The magnetization curve of a spin-(½, ½, 3/2) Heisenberg strip with three sites, one heptagon and one octagon per cell

Each cell n ∈ ℤ has spins aₙ, bₙ and cₙ of lengths ½, ½ and 3/2 (ħ = 1), and

H = H₀ − h Sᶻ_total, with H₀ = Σₙ [2 (aₙ·bₙ + bₙ·cₙ + cₙ·aₙ₊₂) + aₙ·bₙ₊₁].

Bound M, the ground state's Sᶻ per cell, for h ≥ 0.

Bounds on energies, M and h are rounded outwards (lower ones down, upper ones up). Widths come from the printed bounds.

Let e(h) be the ground-state energy per cell. At h = 2.4, the translates of

K = a₂·b₂ + a₃·b₃ + a₂·b₃ + 2 b₂·c₂ + 2 c₁·a₃ + 0.75 aᶻ₂ − 3.15 aᶻ₃ − 3 bᶻ₂ + 0.6 bᶻ₃ − 1.2 cᶻ₁ − 1.2 cᶻ₂

add up to H. The lowest sectors of K begin at −6.842 for total Sᶻ = 0 (52 states), −7.461 for 1 (46), −7.7634 for 2 (32) and −6.627 for 3 (17). So e(2.4) ≥ −7.764.

Below, L ≤ e comes in the same way from clusters of up to eight spins, with the best added operator that cancels between translates. These are separate certificates, which are not printed, and L(2.4) = −6.732 improves on the bound from K. A matrix-product state with ⟨H₀⟩ ≤ ε and magnetization m (both rounded safely) gives e ≤ U = ε − hm, rounded up. Reversing all spins shows that M ≥ 0 for h > 0. A ground state at h is a trial state at h′, so (h′ − h)M ≤ U(h) − L(h′), and the best h′ on each side gives the last column. A cluster certificate proves M = 2.5 for h > 6.954.

h | ε | m | U | L | proved M
0 | −5.261 | 0.0004 | −5.261 | −5.429 | within ±0.53
0.6 | −5.1231 | 0.5 | −5.4231 | −5.596 | 0 to 0.69
1.2 | −5.1231 | 0.5 | −5.7231 | −5.889 | 0.24 to 0.85
1.8 | −5.1231 | 0.5 | −6.0231 | −6.249 | 0.35 to 1.09
2.4 | −4.2892 | 0.8989 | −6.4465 | −6.732 | 0.47 to 1.33
3 | −3.7045 | 1.1169 | −7.0552 | −7.324 | 0.67 to 1.48
3.6 | −3.1417 | 1.2879 | −7.7781 | −8.038 | 0.87 to 1.61
4.2 | −2.441 | 1.4667 | −8.6011 | −8.839 | 1.06 to 1.72
4.8 | −2.1737 | 1.5265 | −9.5009 | −9.714 | 1.21 to 1.86
5.4 | −1.167 | 1.724 | −10.4766 | −10.663 | 1.36 to 2.01
6 | 0.356 | 1.9881 | −11.5726 | −11.727 | 1.54 to 2.18
6.6 | 2.041 | 2.25 | −12.809 | −12.877 | 1.80 to 2.41
7.2 | 3.75 | 2.5 | −14.25 | −14.25 | 2.5

The trial states stay at m ≈ 1/2 (1/5 of saturation) from h = 0.6 to 1.8, but with U − L up to 0.2259 there, M is held only loosely. The trial state at h = 0.6 has, averaged over n, ⟨aᶻₙ⟩ = −0.087, ⟨bᶻₙ⟩ = −0.087, ⟨cᶻₙ⟩ = 0.673, ⟨aₙ·bₙ⟩ = −0.144, ⟨aₙ·bₙ₊₁⟩ = −0.059, ⟨bₙ·cₙ⟩ = −1.195 and ⟨cₙ·aₙ₊₂⟩ = −1.194.

At h = 1.2, the rows 0 and 2.4 give (−5.429 + 5.7231)/1.2 ≤ M ≤ (−5.7231 + 6.732)/1.2. That interval depends on the cluster (a run of sites in the order a₁, b₁, c₁, a₂, …) as follows. The row c₁…b₃ beats the −7.764 of K on the same cluster, because K has only simple weights and no other added operator.

best of up to three clusters of each length, by the sum of both L | L(0) | L(2.4) | M(1.2) | width, as a part of saturation | time
c₁…b₃ | −5.864 | −7.68 | 0 to 1.64 | 66% | 0.4 s
a₁…a₃ | −5.555 | −6.959 | 0.14 to 1.03 | 36% | 1 s
first table (up to 8 spins) | −5.429 | −6.732 | 0.24 to 0.85 | 24% | 3 s

The rounded table can't prove an exactly flat plateau, but it limits how wide one can be. A state of magnetization M has ⟨H₀⟩ ≥ L + hM for every row of the first table. To be a ground state it must lie at or below every trial energy, which is possible only between the fields listed here for chosen values of M.

M | ⟨H₀⟩ ≥ | lowest h | highest h
1/2 | −5.289 | 0 | (−4.2892 + 5.289)/(0.8989 − 0.5) ≤ 2.51
3/2 | −2.514 | (−2.514 + 3.7045)/(1.5 − 1.1169) ≥ 3.10 | (0.356 + 2.514)/(1.9881 − 1.5) ≤ 5.88